# Second-order perturbation theory made rigorous with dressed annihilators: three lone pairs of chloroform

Chloroform (CHCl₃, SMILES ClC(Cl)Cl, with its heavy atoms numbered from the left). We keep 6 electrons in 5 localized RHF/6-31G orbitals, and freeze the other 52. Filled in the mean field: 1 = s(Cl4), 2 = p(Cl4), 3 = p′(Cl4). Empty: 4 = outer p(Cl4), 5 = outer p′(Cl4). Outer orbitals lie beyond the valence shells.

H = Σ h_pq E_pq + ½ Σ (pq|rs) (E_pq E_rs − δ_qr E_ps), where E_pq = a†_p↑ a_q↑ + a†_p↓ a_q↓. It is defined by these rounded integrals, in units of 5 millihartree, with h_pq = h_qp and (pq|rs) = (qp|rs) = (rs|pq). Any others are zero.
h11 = −695, h22 = −577, h33 = −576, h44 = −331, h55 = −329, h14 = −1, h24 = 1, h25 = 99, h34 = 100, h35 = −1
(11|11) = 122, (11|22) = 105, (11|33) = 105, (11|44) = 82, (11|55) = 82, (22|22) = 106, (22|33) = 94, (22|44) = 75, (22|55) = 82, (33|33) = 106, (33|44) = 82, (33|55) = 75, (44|44) = 71, (44|55) = 64, (55|55) = 71
(12|12) = 21, (13|13) = 21, (14|14) = 6, (15|15) = 6, (23|23) = 6, (24|24) = 2, (25|25) = 14, (34|34) = 14, (35|35) = 2, (45|45) = 4
(11|25) = −24, (11|34) = −24, (22|25) = −22, (22|34) = −19, (33|25) = −19, (33|34) = −22, (44|25) = −12, (44|34) = −12, (55|25) = −12, (55|34) = −12
(12|15) = −8, (13|14) = −8, (23|24) = −1, (23|35) = −1, (23|45) = 4, (24|35) = 2, (25|34) = 11

Proved bounds are rounded outwards, and the gaps between them come from the printed numbers. Means, estimates and other approximate numbers below are rounded one at a time, so a list of them can miss its exact total in the last digit, and one that shows as zero may just be small.

The aim is to bound the lowest energy E of 6 electrons from below. The plan, which follows Hastings, is to square operators that annihilate the ground state to first order in the repulsion. Write E12 for E_pq with p = 1 and q = 2, n1 = E11, T12 = E12 + E21, a1 = a_1↑ and |A|² = A†A.

## Normal order about the mean field

The mean-field determinant Φ = |22200⟩ has the energy −2242, which is worked out below. Let i and j run over its filled orbitals and a and b over its empty ones, and count holes and excited electrons by x1 = 2 − n1, x2 = 2 − n2, x3 = 2 − n3, x4 = n4 and x5 = n5. Then
H = −2242 + F + V + V† + W,
where V = ½ Σ (ia|jb) E_ai E_bj excites two electrons:
V = 3 E41² + 3 E51² + E42² + 2 E42E53 + 7 E52² + 11 E52E43 + 7 E43² + E53²
W is the rest of the repulsion, written with operators X_pq (p ≤ q) that give zero on Φ: the de-excitations E_ia, the T_ij and T_ab, and δn_p, which is n_p less its value in Φ. It is Σ (pq|rs) X_pq† X_rs, with a factor ½ on each term in which neither X is a de-excitation. That leaves a one-electron operator F. It is the Fock operator, measured from Φ,
195 x1 + 100 x2 + 99 x3 + 125 x4 + 127 x5 − T14 + T24 + T34 − T35
less the self-repulsion that W gives to a single hole or excited electron, which is ½ Σ_k (ik|kj) or ½ Σ_c (ac|cb), summed over the orbitals on its own side:
F = 113 x1 + 33.5 x2 + 32.5 x3 + 87.5 x4 + 89.5 x5 − T14 + T24 + T34 − T35

## A trial state

H is small enough to diagonalize numerically, so we use the ground state and its energy to choose a short trial state, allowing up to seven configurations and 26 determinants in all. For an upper bound, mix these configurations, where |2↑2↓0⟩ means a†_1↑ a†_1↓ a†_2↑ a†_3↑ a†_3↓ a†_4↓ acting on the vacuum, and so on:
φ1 = |22200⟩
φ2 = |2↑↑↓↓⟩ − |2↑↓↑↓⟩ − |2↓↑↓↑⟩ + |2↓↓↑↑⟩
φ3 = |22020⟩
φ4 = |20202⟩
φ5 = |02220⟩
φ6 = |02202⟩
φ7 = |2↑2↓0⟩ − |2↓2↑0⟩
The determinant |22200⟩ has the energy −2·695 − 2·577 − 2·576 + 122 + 106 + 106 + 4·105 + 4·105 + 4·94 − 2·21 − 2·21 − 2·6 = −2242. By the Slater–Condon rules, the lower triangle of ⟨φi|H + 2242|φj⟩ is
φ1: 0
φ2: 40, 1392
φ3: 14, 36, 325
φ4: 14, 36, 0, 331
φ5: 6, 0, 21, 0, 517
φ6: 6, 0, 0, 21, 4, 521
φ7: 2, 2, 0, 0, 0, 0, 308
Take ψ = 100 φ1 − 3 φ2 − 4 φ3 − 4 φ4 − φ5 − φ6 − φ7. Then ⟨ψ|H + 2242|ψ⟩ = −22746 and ⟨ψ|ψ⟩ = 10072, so E ≤ −2242 − 22746/10072 ≤ −2244.25.

For comparison, second-order perturbation theory lowers the energy by Σ (ia|jb)(2 (ia|jb) − (ib|ja))/(ε_a + ε_b − ε_i − ε_j). With the diagonal of the Fock matrix as ε, and one term for each set of orbitals, that is 36/640 + 36/644 + 4/450 + 412/451 + 196/454 + 196/448 + 4/452 ≈ 1.91. It is an estimate, and not a bound in either direction.

## Dropping the rest of the repulsion

W gives zero on Φ, so dropping it costs nothing at first order. But it has to be nonnegative, and the factor ½, or the rounding of the integrals, can spoil that. Here T12² has the coefficient 10.5, |E15|² has 6 and each of their cross terms −8, whose square is more than the product. Add a little of some |X|², and pay for that out of F, using |E_ia|² ≤ x_i + x_a, δn_p² ≤ 2 x_p, and T_pq² ≤ 2 x_p + 2 x_q for two filled or two empty orbitals. Where W has some to spare, it can give to F instead, because an integer q has q² ≥ ±q. We tune these amounts numerically for the best bound, together with the weights of the squares in the next section.

Since the δn add up to zero, δn5 can be eliminated, and an exact Cholesky factorization of the coefficients then shows that
W + 4.4 δn1² + 1.6 δn4² + 1.7 δn5² + 0.1|E14|² + 0.1|E15|² ≥ 0.
The terms after W are at most 9 x1 + 3.3 x4 + 3.5 x5, which comes out of F.

## Dressing the annihilators

To first order the ground state is (1 − ½ Σ t_iajb E_ai E_bj) Φ, for some amplitudes t. To that order it is annihilated by a_a + θ_a and by a_i† + θ_i, where
θ_a = Σ t_iajb a_i E_bj (summed over i, j, b) and θ_i = −Σ t_iajb a_a† E_bj (summed over a, j, b).
Square each of these with a weight w_p, and add its partner w_p |θ_p†|², and the same for spin down. The squares contain w_p x_p, which comes out of F. Their cross terms add up to exactly V + V† if
t_iajb = (ia|jb)/(w_i + w_a + w_j + w_b).
What remains is the anticommutator w_p (θ†θ + θθ†), in which the partner has cancelled the terms with six fermion operators. To bound it, expand θ = Σ c_m m, where each m is a different product of three operators that create holes or excited electrons. Each m†m + mm† is at most 1. If m and m′ have no factor in common, m† anticommutes with m′. If they share one or two factors, their cross terms are at most ½ |c c′| or |c c′| times the number of holes and excited electrons in the spin orbitals that they don't share.

The constants add up to the second-order formula with w_a in place of ε_a and −w_i in place of ε_i, so the weights should be as large as F allows. Its coefficients of x, after paying for W, are (104, 33.5, 32.5, 84.2, 86). There are as many holes as excited electrons, so a chemical potential can move any amount from one side to the other. Only the sums w_i + w_a matter, and the tightest limit is about w3 + w4 ≤ 116.7. It can be worth exceeding a limit, but then the leftover one-electron operator goes negative, and that is paid for below. To avoid that, some must also be kept back for the cross terms, and a term b T_pq between two filled or two empty orbitals needs the amounts kept back from them to have a product of about b² or more. We alternate between tuning and adjusting what is kept back for the cross terms, and stop after three adjustments. Tuning the weights numerically, together with the changes to W, gives
w1 = 103, w2 = 57, w3 = 46, w4 = 46, w5 = 58
The second-order formula then gives 36/298 + 36/322 + 4/206 + 412/207 + 196/230 + 196/184 + 4/208 ≈ 4.18.
With Σ for the sum over the two spins, and rounding up,
θ1 = −(6/298) a4†E41 − (6/322) a5†E51
103 Σ (θ1†θ1 + θ1θ1†) ≤ 0.16 + 0.04 x4 + 0.04 x5
θ2 = −(2/206) a4†E42 − (2/207) a4†E53 − (14/230) a5†E52 − (11/207) a5†E43
57 Σ (θ2†θ2 + θ2θ2†) ≤ 0.99 + 0.22 x2 + 0.37 x3 + 0.41 x4 + 0.31 x5
θ3 = −(11/207) a4†E52 − (14/184) a4†E43 − (2/207) a5†E42 − (2/208) a5†E53
46 Σ (θ3†θ3 + θ3θ3†) ≤ 0.99 + 0.34 x2 + 0.21 x3 + 0.29 x4 + 0.38 x5
θ4 = (6/298) a1E41 + (2/206) a2E42 + (2/207) a2E53 + (11/207) a3E52 + (14/184) a3E43
46 Σ (θ4†θ4 + θ4θ4†) ≤ 1.03 + 0.08 x1 + 0.39 x2 + 0.36 x3 + 0.21 x4 + 0.34 x5
θ5 = (6/322) a1E51 + (14/230) a2E52 + (11/207) a2E43 + (2/207) a3E42 + (2/208) a3E53
58 Σ (θ5†θ5 + θ5θ5†) ≤ 1.04 + 0.08 x1 + 0.38 x2 + 0.43 x3 + 0.38 x4 + 0.22 x5

Subtracting all this leaves the one-electron operator
0.84 x1 − 24.83 x2 − 14.87 x3 + 36.87 x4 + 26.71 x5 − T14 + T24 + T34 − T35
It is zero in Φ. Filling the lowest eigenvectors of its matrix, with their eigenvalues bounded in exact arithmetic, shows that it is never below −0.48. Hence
E ≥ −2242 − 0.16 − 0.99 − 0.99 − 1.03 − 1.04 − 0.48 = −2246.69

The lower bound is at most 2.44 below the upper bound. Evaluating each nonnegative part in ψ shows where that slack lies.

| part | slack |
| --- | --- |
| the squares of the dressed operators | 0.80 |
| their partners | 0.01 |
| the bounds on the anticommutators | 0.07 |
| the dropped W, and the bounds on the terms added to it | 0.93 |
| the leftover one-electron operator | 0.62 |
| rounding of the total and of the rows above | 0.01 |

We also tried keeping parts of |E25|² and |E34|² back from W and dressing them too, but tuning showed that little or nothing is worth keeping, so we stay with the simpler proof. For such a try we roughly estimate each de-excitation's gain, and take up to four, in the order of their orbitals, from those whose estimates are over 8% of the largest.

## Result

So −2246.69 ≤ E ≤ −2244.25 is proved for this Hamiltonian. The window is 2.44 wide (about 12 millihartree), against the 2.25 by which the upper bound lies below the mean-field determinant. Diagonalizing in floating point gives E ≈ −2244.40, which isn't part of the proof.

# The same method for one Si–H σ bond and one Si–Si σ bond of disilane with its H3–Si1–Si2–H6 dihedral at 180°

Disilane (H₆Si₂, SMILES [SiH3][SiH3], with its heavy atoms numbered from the left), turned about its Si1–Si2 bond so that the dihedral H3–Si1–Si2–H6 is 180° (from 60°). Bond lengths in Å: Si1–Si2 2.31; Si1–H5 1.47. We keep 4 electrons in 4 delocalized RHF/6-31G* orbitals, named by their main parts, and freeze the other 30. Filled in the mean field: 1 = σ(Si1–H5) + σ(Si1–Si2), 2 = σ(Si1–H5) − σ(Si1–Si2). Empty: 3 = σ*(Si1–Si2), 4 = σ*(Si1–H5).

H = Σ h_pq E_pq + ½ Σ (pq|rs) (E_pq E_rs − δ_qr E_ps), where E_pq = a†_p↑ a_q↑ + a†_p↓ a_q↓. It is defined by these rounded integrals, in units of 5 millihartree, with h_pq = h_qp and (pq|rs) = (qp|rs) = (rs|pq). Any others are zero.
h11 = −341, h22 = −306, h33 = −191, h44 = −198, h12 = −7, h13 = −19, h14 = −5, h23 = 11, h24 = 9, h34 = −13
(11|11) = 87, (11|22) = 80, (11|33) = 65, (11|44) = 81, (22|22) = 79, (22|33) = 65, (22|44) = 75, (33|33) = 68, (33|44) = 55, (44|44) = 93
(12|12) = 28, (13|13) = 8, (14|14) = 13, (23|23) = 9, (24|24) = 13, (34|34) = 4
(11|12) = 6, (11|13) = 7, (11|23) = −4, (11|24) = −6, (11|34) = 6, (22|12) = 1, (22|13) = 3, (22|14) = −3, (22|23) = −2, (22|24) = −4, (22|34) = 2, (33|12) = −12, (33|13) = 3, (33|14) = 5, (33|23) = 2, (33|24) = 4, (33|34) = 1, (44|12) = 20, (44|13) = 6, (44|14) = −8, (44|23) = −10, (44|24) = −11, (44|34) = 4
(12|13) = 1, (12|14) = −7, (12|23) = −7, (12|24) = −11, (12|34) = 3, (13|14) = 4, (13|23) = −6, (13|24) = 2, (13|34) = 2, (14|23) = 1, (14|24) = 10, (24|34) = −4

The aim is to bound the lowest energy E of 4 electrons from below.

## Normal order about the mean field

The mean-field determinant Φ = |2200⟩ has the energy −864, which is worked out below. Let i and j run over its filled orbitals and a and b over its empty ones, and count holes and excited electrons by x1 = 2 − n1, x2 = 2 − n2, x3 = n3 and x4 = n4. Then
H = −864 + F + V + V† + W,
where V = ½ Σ (ia|jb) E_ai E_bj excites two electrons:
V = 4 E31² + 4 E31E41 − 6 E31E32 + 2 E31E42 + 6.5 E41² + E41E32 + 10 E41E42 + 4.5 E32² + 6.5 E42²
W is the rest of the repulsion, written with operators X_pq (p ≤ q) that give zero on Φ: the de-excitations E_ia, the T_ij and T_ab, and δn_p, which is n_p less its value in Φ. That leaves a one-electron operator F. It is the Fock operator, measured from Φ,
122 x1 + 95 x2 + 52 x3 + 88 x4 + T13 − T34
less the self-repulsion that W gives to a single hole or excited electron, which is ½ Σ_k (ik|kj) or ½ Σ_c (ac|cb), summed over the orbitals on its own side:
F = 64.5 x1 + 41.5 x2 + 16 x3 + 39.5 x4 + 3.5 T12 + T13 − 3.5 T34

## A trial state

H is small enough to diagonalize numerically, so we use the ground state and its energy to choose a short trial state, allowing up to seven configurations and 26 determinants in all. For an upper bound, mix these configurations, where |↑↓02⟩ means a†_1↑ a†_2↓ a†_4↑ a†_4↓ acting on the vacuum, and so on:
φ1 = |2200⟩
φ2 = |↑↓02⟩ − |↓↑02⟩
φ3 = |2002⟩
φ4 = |0202⟩
φ5 = |2020⟩
φ6 = |↑↓20⟩ − |↓↑20⟩
φ7 = |0220⟩
The determinant |2200⟩ has the energy −2·341 − 2·306 + 87 + 79 + 4·80 − 2·28 = −864. By the Slater–Condon rules, the lower triangle of ⟨φi|H + 864|φj⟩ is
φ1: 0
φ2: −20, 616
φ3: 13, 58, 264
φ4: 13, 48, 28, 302
φ5: 9, 0, 4, 0, 199
φ6: 12, 8, 0, 0, −38, 508
φ7: 8, 0, 0, 4, 28, −48, 259
Take ψ = 100 φ1 + 4 φ2 − 5 φ3 − 4 φ4 − 4 φ5 − 3 φ6 − 3 φ7. Then ⟨ψ|H + 864|ψ⟩ = −31001 and ⟨ψ|ψ⟩ = 10116, so E ≤ −864 − 31001/10116 ≤ −867.06.

For comparison, second-order perturbation theory lowers the energy by Σ (ia|jb)(2 (ia|jb) − (ib|ja))/(ε_a + ε_b − ε_i − ε_j). With the diagonal of the Fock matrix as ε, and one term for each set of orbitals, that is 64/348 + 32/384 + 72/321 + 12/357 + 169/420 + 200/393 + 81/294 + 169/366 ≈ 2.17.

## Dropping the rest of the repulsion

W gives zero on Φ, so dropping it costs nothing at first order. But it has to be nonnegative, and the factor ½, or the rounding of the integrals, can spoil that. Add a little of some |X|², and pay for that out of F, using |E_ia|² ≤ x_i + x_a, δn_p² ≤ 2 x_p, and T_pq² ≤ 2 x_p + 2 x_q for two filled or two empty orbitals. Where W has some to spare, it can give to F instead, because an integer q has q² ≥ ±q.

Since the δn add up to zero, δn4 can be eliminated, and an exact Cholesky factorization of the coefficients then shows that
W + 2.2 δn1² + 2.2 δn3² + 1.6 δn4² + 2.6|E23|² + 5.2|E24|² + 0.7 T34² ≥ 0.
The terms after W are at most 4.4 x1 + 7.8 x2 + 8.4 x3 + 9.8 x4, which comes out of F.

## Dressing the annihilators

The constants add up to the second-order formula with w_a in place of ε_a and −w_i in place of ε_i, so the weights should be as large as F allows. Its coefficients of x, after paying for W, are (60.1, 33.7, 7.6, 29.7). Only the sums w_i + w_a matter, and the tightest limit is about w2 + w3 ≤ 41.3. It can be worth exceeding a limit, but then the leftover one-electron operator goes negative, and that is paid for below. Tuning the weights numerically, together with the changes to W, gives
w1 = 34, w2 = 13, w3 = 13, w4 = 37
The second-order formula then gives 64/94 + 32/118 + 72/73 + 12/97 + 169/142 + 200/121 + 81/52 + 169/100 ≈ 8.15.
With Σ for the sum over the two spins, and rounding up,
θ1 = −(8/94) a3†E31 − (4/118) a3†E41 + (6/73) a3†E32 − (2/97) a3†E42 − (4/118) a4†E31 − (13/142) a4†E41 − (1/97) a4†E32 − (10/121) a4†E42
34 Σ (θ1†θ1 + θ1θ1†) ≤ 2.19 + 0.86 x1 + 0.93 x2 + 1.49 x3 + 1.49 x4
θ2 = (6/73) a3†E31 − (1/97) a3†E41 − (9/52) a3†E32 − (2/97) a4†E31 − (10/121) a4†E41 − (13/100) a4†E42
13 Σ (θ2†θ2 + θ2θ2†) ≤ 1.59 + 0.44 x1 + 0.41 x2 + 0.55 x3 + 0.55 x4
θ3 = (8/94) a1E31 + (4/118) a1E41 − (6/73) a1E32 + (2/97) a1E42 − (6/73) a2E31 + (1/97) a2E41 + (9/52) a2E32
13 Σ (θ3†θ3 + θ3θ3†) ≤ 1.37 + 0.97 x1 + 0.97 x2 + 0.19 x3 + 0.2 x4
θ4 = (4/118) a1E31 + (13/142) a1E41 + (1/97) a1E32 + (10/121) a1E42 + (2/97) a2E31 + (10/121) a2E41 + (13/100) a2E42
37 Σ (θ4†θ4 + θ4θ4†) ≤ 3.02 + 2.42 x1 + 2.41 x2 + 0.54 x3 + 0.52 x4

Subtracting all this leaves the one-electron operator
21.41 x1 + 15.98 x2 − 8.17 x3 − 10.06 x4 + 3.5 T12 + T13 − 3.5 T34
It is zero in Φ. Filling the lowest eigenvectors of its matrix, with their eigenvalues bounded in exact arithmetic, shows that it is never below −0.23. Hence
E ≥ −864 − 2.19 − 1.59 − 1.37 − 3.02 − 0.23 = −872.4

The lower bound is at most 5.34 below the upper bound.

| part | slack |
| --- | --- |
| the squares of the dressed operators | 3.46 |
| their partners | 0.05 |
| the bounds on the anticommutators | 0.20 |
| the dropped W, and the bounds on the terms added to it | 1.22 |
| the leftover one-electron operator | 0.41 |

We also tried keeping parts of |E13|², |E14|², |E23|² and |E24|² back from W and dressing them too, but that didn't raise the bound, so we stay with the simpler proof.

## Result

So −872.40 ≤ E ≤ −867.06 is proved for this Hamiltonian. The window is 5.34 wide (about 27 millihartree), against the 3.06 by which the upper bound lies below the mean-field determinant. Diagonalizing in floating point gives E ≈ −867.31, which isn't part of the proof.

# The same method for one Si–H σ bond and one Si–N σ bond of the molecule CC1=N[SiH2]1

The molecule C₂H₅NSi (SMILES CC1=N[SiH2]1, with its heavy atoms numbered from the left). Bond lengths in Å: N–Si 1.80; Si–H8 1.45. We keep 4 electrons in 4 delocalized RHF/6-31G orbitals, named by their main parts, and freeze the other 34. Filled in the mean field: 1 = σ(N–Si) + σ(Si–H8), 2 = σ(N–Si) − σ(Si–H8). Empty: 3 = σ*(N–Si), 4 = σ*(Si–H8).

H = Σ h_pq E_pq + ½ Σ (pq|rs) (E_pq E_rs − δ_qr E_ps), where E_pq = a†_p↑ a_q↑ + a†_p↓ a_q↓. It is defined by these rounded integrals, in millihartree, with h_pq = h_qp and (pq|rs) = (qp|rs) = (rs|pq). Any others are zero.
h11 = −1769, h22 = −1644, h33 = −1093, h44 = −1000, h12 = −14, h13 = 35, h14 = −15, h23 = −46, h24 = −24, h34 = 74
(11|11) = 448, (11|22) = 415, (11|33) = 405, (11|44) = 380, (22|22) = 422, (22|33) = 369, (22|44) = 406, (33|33) = 417, (33|44) = 313, (44|44) = 483
(12|12) = 159, (13|13) = 72, (14|14) = 53, (23|23) = 66, (24|24) = 78, (34|34) = 24
(11|12) = 29, (11|13) = −2, (11|14) = 5, (11|23) = 35, (11|24) = 13, (11|34) = −31, (22|12) = −15, (22|13) = 17, (22|14) = −21, (22|23) = 16, (22|24) = 29, (22|34) = −17, (33|12) = 79, (33|13) = 13, (33|14) = 27, (33|23) = 45, (33|24) = −28, (33|34) = −12, (44|12) = −109, (44|13) = −25, (44|14) = −42, (44|23) = −36, (44|24) = 64, (44|34) = −21
(12|13) = 41, (12|14) = 31, (12|23) = 67, (12|24) = −50, (12|34) = 8, (13|14) = −19, (13|23) = 45, (13|24) = 6, (13|34) = 11, (14|23) = 5, (14|24) = −56, (14|34) = 1, (23|24) = −3, (23|34) = −12, (24|34) = −18

The aim is to bound the lowest energy E of 4 electrons from below.

## Normal order about the mean field

The mean-field determinant Φ = |2200⟩ has the energy −4614, which is worked out below. Let i and j run over its filled orbitals and a and b over its empty ones, and count holes and excited electrons by x1 = 2 − n1, x2 = 2 − n2, x3 = n3 and x4 = n4. Then
H = −4614 + F + V + V† + W,
where V = ½ Σ (ia|jb) E_ai E_bj excites two electrons:
V = 36 E31² − 19 E31E41 + 45 E31E32 + 6 E31E42 + 26.5 E41² + 5 E41E32 − 56 E41E42 + 33 E32² − 3 E32E42 + 39 E42²
W is the rest of the repulsion, written with operators X_pq (p ≤ q) that give zero on Φ: the de-excitations E_ia, the T_ij and T_ab, and δn_p, which is n_p less its value in Φ. That leaves a one-electron operator F. It is the Fock operator, measured from Φ,
650 x1 + 551 x2 + 317 x3 + 441 x4 − 2 T14 − T23
less the self-repulsion that W gives to a single hole or excited electron, which is ½ Σ_k (ik|kj) or ½ Σ_c (ac|cb), summed over the orbitals on its own side:
F = 346.5 x1 + 260.5 x2 + 96.5 x3 + 187.5 x4 + 7 T12 − 2 T14 − T23 + 16.5 T34

## A trial state

H is small enough to diagonalize numerically, so we use the ground state and its energy to choose a short trial state, allowing up to seven configurations and 26 determinants in all. For an upper bound, mix these configurations, where |↑↓02⟩ means a†_1↑ a†_2↓ a†_4↑ a†_4↓ acting on the vacuum, and so on:
φ1 = |2200⟩
φ2 = |2002⟩
φ3 = |↑↓02⟩ − |↓↑02⟩
φ4 = |0220⟩
φ5 = |↑↓20⟩ − |↓↑20⟩
φ6 = |2020⟩
φ7 = |0202⟩
The determinant |2200⟩ has the energy −2·1769 − 2·1644 + 448 + 422 + 4·415 − 2·159 = −4614. By the Slater–Condon rules, the lower triangle of ⟨φi|H + 4614|φj⟩ is
φ1: 0
φ2: 78, 1421
φ3: 112, −294, 3398
φ4: 72, 0, 0, 1323
φ5: −90, 0, 48, 168, 2832
φ6: 66, 24, 0, 159, 256, 1231
φ7: 53, 159, −382, 24, 0, 0, 1699
Take ψ = 100 φ1 − 6 φ2 − 4 φ3 − 5 φ4 + 4 φ5 − 5 φ6 − 3 φ7. Then ⟨ψ|H + 4614|ψ⟩ = −220965 and ⟨ψ|ψ⟩ = 10159, so E ≤ −4614 − 220965/10159 ≤ −4635.7.

For comparison, second-order perturbation theory lowers the energy by Σ (ia|jb)(2 (ia|jb) − (ib|ja))/(ε_a + ε_b − ε_i − ε_j). With the diagonal of the Fock matrix as ε, and one term for each set of orbitals, that is 5184/1934 + 722/2058 + 4050/1835 + 124/1959 + 2809/2182 + 6272/2083 + 4356/1736 + 18/1860 + 6084/1984 ≈ 15.2.

## Dropping the rest of the repulsion

W gives zero on Φ, so dropping it costs nothing at first order. But it has to be nonnegative, and the factor ½, or the rounding of the integrals, can spoil that. Add a little of some |X|², and pay for that out of F, using |E_ia|² ≤ x_i + x_a, δn_p² ≤ 2 x_p, and T_pq² ≤ 2 x_p + 2 x_q for two filled or two empty orbitals. Where W has some to spare, it can give to F instead, because an integer q has q² ≥ ±q.

Since the δn add up to zero, δn4 can be eliminated, and an exact Cholesky factorization of the coefficients then shows that
W + 8 δn1² + 6 δn3² + 28 δn4² + T12² + 15|E13|² + 6|E14|² + 33|E23|² + 27|E24|² ≥ 0.
The terms after W are at most 39 x1 + 62 x2 + 60 x3 + 89 x4, which comes out of F.

## Dressing the annihilators

The constants add up to the second-order formula with w_a in place of ε_a and −w_i in place of ε_i, so the weights should be as large as F allows. Its coefficients of x, after paying for W, are (307.5, 198.5, 36.5, 98.5). Only the sums w_i + w_a matter, and the tightest limit is about w2 + w3 ≤ 235. It can be worth exceeding a limit, but then the leftover one-electron operator goes negative, and that is paid for below. Tuning the weights numerically, together with the changes to W, gives
w1 = 185, w2 = 83, w3 = 83, w4 = 138
The second-order formula then gives 5184/536 + 722/591 + 4050/434 + 124/489 + 2809/646 + 6272/544 + 4356/332 + 18/387 + 6084/442 ≈ 63.3.
With Σ for the sum over the two spins, and rounding up,
θ1 = −(72/536) a3†E31 + (19/591) a3†E41 − (45/434) a3†E32 − (6/489) a3†E42 + (19/591) a4†E31 − (53/646) a4†E41 − (5/489) a4†E32 + (56/544) a4†E42
185 Σ (θ1†θ1 + θ1θ1†) ≤ 18 + 6.1 x1 + 6.1 x2 + 9.5 x3 + 9.5 x4
θ2 = −(45/434) a3†E31 − (5/489) a3†E41 − (66/332) a3†E32 + (3/387) a3†E42 − (6/489) a4†E31 + (56/544) a4†E41 + (3/387) a4†E32 − (78/442) a4†E42
83 Σ (θ2†θ2 + θ2θ2†) ≤ 15.4 + 3.8 x1 + 3.8 x2 + 5.3 x3 + 5.3 x4
θ3 = (72/536) a1E31 − (19/591) a1E41 + (45/434) a1E32 + (6/489) a1E42 + (45/434) a2E31 + (5/489) a2E41 + (66/332) a2E32 − (3/387) a2E42
83 Σ (θ3†θ3 + θ3θ3†) ≤ 13.4 + 9.7 x1 + 9.7 x2 + 1.4 x3 + 1.4 x4
θ4 = −(19/591) a1E31 + (53/646) a1E41 + (5/489) a1E32 − (56/544) a1E42 + (6/489) a2E31 − (56/544) a2E41 − (3/387) a2E32 + (78/442) a2E42
138 Σ (θ4†θ4 + θ4θ4†) ≤ 16.7 + 12.1 x1 + 12.1 x2 + 2 x3 + 2 x4

Subtracting all this leaves the one-electron operator
90.8 x1 + 83.8 x2 − 64.7 x3 − 57.7 x4 + 7 T12 − 2 T14 − T23 + 16.5 T34
It is zero in Φ. Filling the lowest eigenvectors of its matrix, with their eigenvalues bounded in exact arithmetic, shows that it is never below −0.4. Hence
E ≥ −4614 − 18 − 15.4 − 13.4 − 16.7 − 0.4 = −4677.9

The lower bound is at most 42.2 below the upper bound.

| part | slack |
| --- | --- |
| the squares of the dressed operators | 28.3 |
| their partners | 0.5 |
| the bounds on the anticommutators | 1.8 |
| the dropped W, and the bounds on the terms added to it | 10.4 |
| the leftover one-electron operator | 1.2 |

We also tried keeping parts of |E13|², |E14|², |E23|² and |E24|² back from W and dressing them too, but tuning showed that little or nothing is worth keeping, so we stay with the simpler proof.

## Result

So −4677.9 ≤ E ≤ −4635.7 is proved for this Hamiltonian. The window is 42.2 millihartree wide, against the 21.7 by which the upper bound lies below the mean-field determinant. Diagonalizing in floating point gives E ≈ −4636.9, which isn't part of the proof.

# The same method for the π electrons of vinyllithium with its C3–H6 bond stretched to 2.55 Å

Vinyllithium (C₂H₃Li, SMILES [Li]C=C, with its heavy atoms numbered from the left), with its C3–H6 bond stretched from 1.09 to 2.55 Å. Bond lengths in Å: C2–C3 1.33. We keep 2 electrons in 3 localized RHF/6-31G* orbitals, and freeze the other 16. Filled in the mean field: 1 = π(C2–C3). Empty: 2 = p(Li), 3 = π*(C2–C3).

H = Σ h_pq E_pq + ½ Σ (pq|rs) (E_pq E_rs − δ_qr E_ps), where E_pq = a†_p↑ a_q↑ + a†_p↓ a_q↓. It is defined by these rounded integrals, in millihartree, with h_pq = h_qp and (pq|rs) = (qp|rs) = (rs|pq). Any others are zero.
h11 = −804, h22 = −289, h33 = −502, h12 = 54, h13 = 11, h23 = −36
(11|11) = 443, (11|22) = 191, (11|33) = 456, (22|22) = 213, (22|33) = 192, (33|33) = 504
(12|12) = 15, (13|13) = 131, (23|23) = 10
(11|12) = −54, (11|13) = −11, (11|23) = 6, (22|12) = 6, (22|13) = 12, (22|23) = −2, (33|12) = −60, (33|13) = 17, (33|23) = −2
(12|13) = 6, (12|23) = −1, (13|23) = −33

The aim is to bound the lowest energy E of 2 electrons from below.

## Normal order about the mean field

The mean-field determinant Φ = |200⟩ has the energy −1165, which is worked out below. Let i and j run over its filled orbitals and a and b over its empty ones, and count holes and excited electrons by x1 = 2 − n1, x2 = n2 and x3 = n3. Then
H = −1165 + F + V + V† + W,
where V = ½ Σ (ia|jb) E_ai E_bj excites two electrons:
V = 7.5 E21² + 6 E21E31 + 65.5 E31²
W is the rest of the repulsion, written with operators X_pq (p ≤ q) that give zero on Φ: the de-excitations E_ia, the T_ij and T_ab, and δn_p, which is n_p less its value in Φ. That leaves a one-electron operator F. It is the Fock operator, measured from Φ,
361 x1 + 78 x2 + 279 x3 − 30 T23
less the self-repulsion that W gives to a single hole or excited electron, which is ½ Σ_k (ik|kj) or ½ Σ_c (ac|cb), summed over the orbitals on its own side:
F = 139.5 x1 − 33.5 x2 + 22 x3 − 28 T23

## A trial state

H is small enough to diagonalize numerically, so we use the ground state and its energy to choose a short trial state, allowing up to seven configurations and 26 determinants in all. For an upper bound, mix these configurations, where |0↑↓⟩ means a†_2↑ a†_3↓ acting on the vacuum, and so on:
φ1 = |200⟩
φ2 = |002⟩
φ3 = |0↑↓⟩ − |0↓↑⟩
The determinant |200⟩ has the energy −2·804 + 443 = −1165. By the Slater–Condon rules, the lower triangle of ⟨φi|H + 1165|φj⟩ is
φ1: 0
φ2: 131, 665
φ3: 12, −76, 1152
Take ψ = 50 φ1 − 10 φ2 − φ3. Then ⟨ψ|H + 1165|ψ⟩ = −66068 and ⟨ψ|ψ⟩ = 2602, so E ≤ −1165 − 66068/2602 ≤ −1190.3.

For comparison, second-order perturbation theory lowers the energy by Σ (ia|jb)(2 (ia|jb) − (ib|ja))/(ε_a + ε_b − ε_i − ε_j). With the diagonal of the Fock matrix as ε, and one term for each set of orbitals, that is 225/878 + 72/1079 + 17161/1280 ≈ 13.7.

## Dropping the rest of the repulsion

W gives zero on Φ, so dropping it costs nothing at first order. But it has to be nonnegative, and the factor ½, or the rounding of the integrals, can spoil that. Here |E13|² has the coefficient 131, T23² has 5 and each of their cross terms −33, whose square is more than the product. Add a little of some |X|², and pay for that out of F, using |E_ia|² ≤ x_i + x_a, δn_p² ≤ 2 x_p, and T_pq² ≤ 2 x_p + 2 x_q for two filled or two empty orbitals. Where W has some to spare, it can give to F instead, because an integer q has q² ≥ ±q.

Since the δn add up to zero, δn3 can be eliminated, and an exact Cholesky factorization of the coefficients then shows that
W + 13|E12|² + 6 T23² − 3 δn1² ≥ 0.
The terms after W are at most 10 x1 + 25 x2 + 12 x3, which comes out of F.

## Dressing the annihilators

The constants add up to the second-order formula with w_a in place of ε_a and −w_i in place of ε_i, so the weights should be as large as F allows. Its coefficients of x, after paying for W, are (129.5, −58.5, 10). Only the sums w_i + w_a matter, and the tightest limit is about w1 + w2 ≤ 71. It can be worth exceeding a limit, but then the leftover one-electron operator goes negative, and that is paid for below. Tuning the weights numerically, together with the changes to W, gives
w1 = 10, w2 = 10, w3 = 105
The second-order formula then gives 225/40 + 72/135 + 17161/230 ≈ 80.8.
With Σ for the sum over the two spins, and rounding up,
θ1 = −(15/40) a2†E21 − (6/135) a2†E31 − (6/135) a3†E21 − (131/230) a3†E31
10 Σ (θ1†θ1 + θ1θ1†) ≤ 9.4 + 3 x2 + 3 x3
θ2 = (15/40) a1E21 + (6/135) a1E31
10 Σ (θ2†θ2 + θ2θ2†) ≤ 2.9 + 0.2 x2 + 0.2 x3
θ3 = (6/135) a1E21 + (131/230) a1E31
105 Σ (θ3†θ3 + θ3θ3†) ≤ 68.6 + 2.7 x2 + 2.7 x3

Subtracting all this leaves the one-electron operator
119.5 x1 − 74.4 x2 − 100.9 x3 − 28 T23
It is zero in Φ. Filling the lowest eigenvectors of its matrix, with their eigenvalues bounded in exact arithmetic, shows that it is never below 0. Hence
E ≥ −1165 − 9.4 − 2.9 − 68.6 = −1245.9

The lower bound is at most 55.6 below the upper bound.

| part | slack |
| --- | --- |
| the squares of the dressed operators | 35.7 |
| their partners | 2.9 |
| the bounds on the anticommutators | 0.8 |
| the dropped W, and the bounds on the terms added to it | 15.0 |
| the leftover one-electron operator | 1.0 |
| rounding of the total and of the rows above | 0.2 |

## Dressing the de-excitations too

The squares would vanish on the ground state, to first order, if their amplitudes were right. But moving the pair from 1 to 3 has t ≈ 0.57, against 0.20 in ψ, because its denominator is too small. The dropped W contains (ia|ia) |E_ia|², which repels the state in which both electrons have moved from i to a. So keep a part k |E_ia|² back from W, and dress it as well. Between the occupations (2, 0) and (0, 2) of i and a, |E_ia|² + t (E_ai² + E_ia²) + 2t² is at least the square 2 (t, 1)ᵀ(t, 1), and elsewhere it is nonnegative. That adds 2k to the denominator D = 2 w_i + 2 w_a of this one amplitude. If all of K = (ia|ia) could be kept, the gain would be K²/D − K²/(D + 2K).

| i → a | K | D | estimated gain |
| --- | --- | --- | --- |
| 1 → 2 | 15 | 40 | 2.4 |
| 1 → 3 | 131 | 230 | 39.7 |

But the more is kept, the more it costs to keep the rest of W nonnegative. In this step we consider only the de-excitations whose estimated gains are over 8% of the largest, and at most the first four of those. Try it for 1 → 3. Tuning everything again gives k = 33 for 1 → 3.

Since the δn add up to zero, δn3 can be eliminated, and an exact Cholesky factorization of the coefficients then shows that
W − 33|E13|² + 16|E12|² + 11 T23² − 8 δn2² − 8(δn1 + δn3)² ≥ 0.
Use (δn1 + δn3)² ≥ x1 − x3. Apart from those kept back, the terms after W are at most 8 x1 + 30 x2 + 30 x3, which comes out of F.

The weights from the same tuning are
w1 = 11, w2 = 11, w3 = 87
for which the second-order formula gives 225/44 + 72/120 + 17161/262 ≈ 71.2.
With the new denominators in the θ,
11 Σ (θ1†θ1 + θ1θ1†) ≤ 8.2 + 2.9 x2 + 2.9 x3
11 Σ (θ2†θ2 + θ2θ2†) ≤ 2.7 + 0.2 x2 + 0.2 x3
87 Σ (θ3†θ3 + θ3θ3†) ≤ 44 + 2.2 x2 + 2.2 x3
33 (|E13|² + (131/262)(E31² + E13²)) ≥ −16.5

Subtracting all this leaves the one-electron operator
120.5 x1 − 79.8 x2 − 100.3 x3 − 28 T23
It is zero in Φ. Filling the lowest eigenvectors of its matrix, with their eigenvalues bounded in exact arithmetic, shows that it is never below 0. Hence
E ≥ −1165 − 8.2 − 2.7 − 44 − 16.5 = −1236.4

The lower bound is at most 46.1 below the upper bound.

| part | slack |
| --- | --- |
| the squares of the dressed operators | 22.1 |
| their partners | 1.9 |
| the bounds on the anticommutators | 0.8 |
| the dressed E13 | 6.4 |
| the dropped W, and the bounds on the terms added to it | 13.6 |
| the leftover one-electron operator | 1.2 |
| rounding of the total and of the rows above | 0.1 |

## Result

So −1236.4 ≤ E ≤ −1190.3 is proved for this Hamiltonian. The window is 46.1 millihartree wide, against the 25.3 by which the upper bound lies below the mean-field determinant. Diagonalizing in floating point gives E ≈ −1190.9, which isn't part of the proof.